Gap of a frustration-free condensate with 3 modes

N bosons with annihilators a, b, c have the Hamiltonian H/N, where H = 3B₁†B₁ + B₂†B₂ + B₃†B₃ + 2B₄†B₄ + 2B₅†B₅ + B₆†B₆ and
B₁ = a² − ab
B₂ = a² − b²
B₃ = a² − 4c²
B₄ = ab − 4c²
B₅ = ac − bc
B₆ = b² − 2bc
Bound the least nonzero level Δ as N → ∞.

All bounds are rounded outwards (lower ones down, upper ones up). The percentage width comes from the printed bounds.

H is a sum of positive terms hᵢⱼ, one for each pair of particles. On monomials in the creation operators it acts by differentiation, and is an integer matrix. Two particles: H = [[10,−3,0,−2,0,−8], [−6,5,0,0,0,−16], [0,0,2,0,−2,0], [−2,0,0,4,−2,0], [0,0,−2,−4,6,0], [−8,−8,0,0,0,96]] on a²,ab,ac,b²,bc,c². So a pair term has norm at most 98.015.

Upper bounds. A condensate φ on which every B vanishes has zero energy. Move one boson to an eigenvector of the weighted sum of ∇B∇Bᵀ/|φ|². That state is an eigenstate of H/N up to an error of order 1/√N, so each nonzero eigenvalue x is at least Δ. For example, by amplitudes a:b:c,
2:2:1 has [[54,−22,−64], [−22,42,−40], [−64,−40,208]]/9, x(9x² − 304x + 1784) = 0, so Δ ≤ 7.5609.

Lower bounds. H² sums products of pair terms that coincide (≥ 0), share one particle (T) or are disjoint (R ≥ 0). If T + tR ≥ κH for n particles and some fixed t, averaging over the n-subsets of N particles gives T + tR(n − 3)/(N − 3) ≥ κH(N − 2)/(n − 2). For large N the left side is at most H², so Δ ≥ κ/(n − 2). For n = 3, κ is the least generalized eigenvalue away from the zero mode. On the class of connected states on which H acts:
a³,a²b,a²c,ab²,abc,ac²,b³,b²c,bc²,c³: H = [[30,−6,0,−2,0,−8,0,0,0,0], [−18,20,0,−6,0,−16,−6,0,−8,0], [0,0,14,0,−5,0,0,−2,0,−24], [−6,−6,0,14,−2,0,0,0,−16,0], [0,0,−10,−4,13,0,0,−4,0,−48], [−24,−16,0,0,0,100,0,0,−4,0], [0,−2,0,0,0,0,12,−4,0,0], [0,0,−2,0,−2,0,−12,16,−4,0], [0,−8,0,−16,0,−4,0,−4,108,0], [0,0,−8,0,−8,0,0,0,0,288]], T = [[654,−198,0,−24,0,−144,36,0,112,0], [−594,348,0,−90,12,−176,−108,48,−64,0], [0,0,240,12,58,0,24,−12,0,−4608], [−72,−90,12,138,−34,192,0,72,−336,96], [0,24,116,−68,392,0,24,−76,80,−9504], [−432,−176,0,192,0,1040,96,8,−672,0], [36,−36,8,0,4,32,120,−72,16,0], [0,48,−12,72,−38,8,−216,208,−456,96], [336,−64,0,−336,40,−672,48,−456,2512,0], [0,0,−1536,32,−1584,0,0,32,0,55296]], κ = −3.078
That proves nothing.

Lower bounds on Δ as n grows. Knabe's version uses only the n-particle gap ε and the pair term's norm, and the other columns are κ/(n − 2):
n | largest matrix | gap ε of H ≥ | Knabe (ε − 98.015)/(n − 2) | t = 0 | t = 1 | t = 100 | seconds
3 | 10 | 4.111 | none | fails (≈ −3.1) | fails (≈ −3.1) | fails (≈ −3.1) | 0.02
4 | 15 | 8.027 | none | fails (≈ −1.3) | fails (≈ −0.11) | 7.43 | 0.02
5 | 21 | 12.98 | none | fails (≈ −0.37) | 1.34 | 7.515 | 0.02
7 | 36 | 26.38 | none | 0.477 | 3.26 | 7.540 | 0.03
10 | 66 | 55.7 | none | 1.01 | 5.64 | 7.549 | 0.04
15 | 136 | 103 | 0.383 | 1.47 | 7.07 | 7.5545 | 0.1
25 | 351 | 178.7 | 3.50 | 1.90 | 7.30 | 7.5573 | 0.6

So 7.5573 ≤ Δ ≤ 7.5609, a width of 0.048% of the upper bound. A worst state (uncertified) at n = 25, t = 100 has mean composition 44:45:11%, against 44:44:11% (100% in all before rounding) for the best condensate above.